Bounds on ground-state correlations in the spinless t–V model on the square lattice at n = 1/4

Spinless fermions move on an infinite two-dimensional lattice. The bond vectors, in the lattice basis, are (1,0), (0,1). Each site has four bonds.

  H = Σ_bonds [−t T_ij + V n_i n_j],

with T_ij = c†_i c_j + h.c. and n_i = c†_i c_i. Here t = 1 and V = 4. There are n = 1/4 fermions per site, and e is the ground-state energy per site. What can be proved about ⟨n(00) n(01)⟩ and ⟨T(00,01)⟩ and about other local means, in any ground state averaged over the translations and point symmetries of H? Sites are named by position, so 10 is the site at (1,0).

Bounds and proved ranges are rounded outwards (lower ends down, upper ends up), and a tiny safety margin can shift even round values. Percentages and ratios come from the printed numbers.

The state's expectation values (moments) have the given density, and obey four more kinds of constraint. Minimizing and maximizing a mean over all symmetric moments that do so is a semidefinite program, whose dual certifies the range.

Positivity: ⟨O†O⟩ ≥ 0 for every O on one bond, and for all linear combinations of the following. Operators are taken from windows: those of radius 0 to 4, counted in bonds, around the sites 00 01 hold 2, 8, 18, 32 and 50 sites. The largest supplies c_i. That of radius 3 supplies n_i; c†_i c_j; c_i c_j; ñ_i c_j. Here a pair i, j is a bond; ñ_i = n_i − ½. Adjoints are included. Positivity is also imposed for all O on the sites 00 01 02 10 11 12. These involve 468 moments and give e ≥ −0.563.

Energy: a ground state lies below every trial state. Uncorrelated sites, filled at random, have energy 0.5. A Hartree–Fock state in a quadrupled cell (densities that differ by up to 0.36 on equivalent sites) gives e ≤ −0.413. Separate strips holding 9/10 of the bonds, in matrix-product states of bond dimension 120, give e ≤ −0.425. So the moments' energy is held below −0.425.

Stationarity: ⟨[H, O]⟩ = 0 for every number-conserving O. A search among O of low degree gave two independent equations with no new moments.

Stability: the state is a ground state of H − μN for some chemical potential μ, so ⟨O†[H − μN, O]⟩ ≥ 0. This is imposed for linear combinations of one-site operators from the window of radius 3. Since μ is unknown, they have to conserve N. For Hermitian O it is the sum rule ⟨[O, [H, O]]⟩ ≥ 0:
  O = n(00) gives 4⟨T(00,01)⟩ ≥ 0.

The table has the proved ranges as constraints are added, and then as some are weakened again.
constraints | ⟨n(00) n(01)⟩ | ⟨T(00,01)⟩ | seconds
single bonds and energy | 0.0000 to 0.0480 | 0.212 to 0.501 | <0.1
positivity and energy | 0.0000 to 0.0311 | 0.212 to 0.337 | 10
+ stationarity | 0.0000 to 0.0308 | 0.212 to 0.336 | 10
+ stability | 0.0000 to 0.0308 | 0.212 to 0.336 | 10
all four, with the mean-field ceiling −0.413 | 0.0000 to 0.0324 | 0.206 to 0.336 | 10
no energy ceiling | 0.0000 to 0.2501 | −0.001 to 0.336 | 8
no energy ceiling and no stability | 0.0000 to 0.2501 | −0.336 to 0.336 | 9
For ⟨n(00) n(01)⟩, stationarity narrows the range hardly at all. With no ceiling it is 8.1 times as wide. For ⟨T(00,01)⟩, stationarity narrows the range hardly at all. With no ceiling it is 2.7 times as wide, and there stability cuts 50% of the range.

With all constraints, the proved ranges are these, beside uncertified values.
mean | bonds apart | proved range | best trial state | mean field
⟨T(00,01)⟩ | 1 | 0.212 to 0.336 | 0.277 | 0.272
⟨T(00,11)⟩ | 2 | −0.005 to 0.236 | 0.146 | 0.130
⟨T(00,20)⟩ | 2 | −0.131 to 0.212 | 0.034 | 0.038
⟨n(00) n(01)⟩ | 1 | 0.0000 to 0.0308 | 0.0160 | 0.0163
⟨n(00) n(11)⟩ | 2 | 0.011 to 0.147 | 0.064 | 0.057
⟨n(00) n(20)⟩ | 2 | 0.000 to 0.177 | 0.064 | 0.061

The ranges exclude none of the mean-field values. The energy itself is known to 15% of the 0.925 gained over the uncorrelated sites: −0.563 ≤ e ≤ −0.425.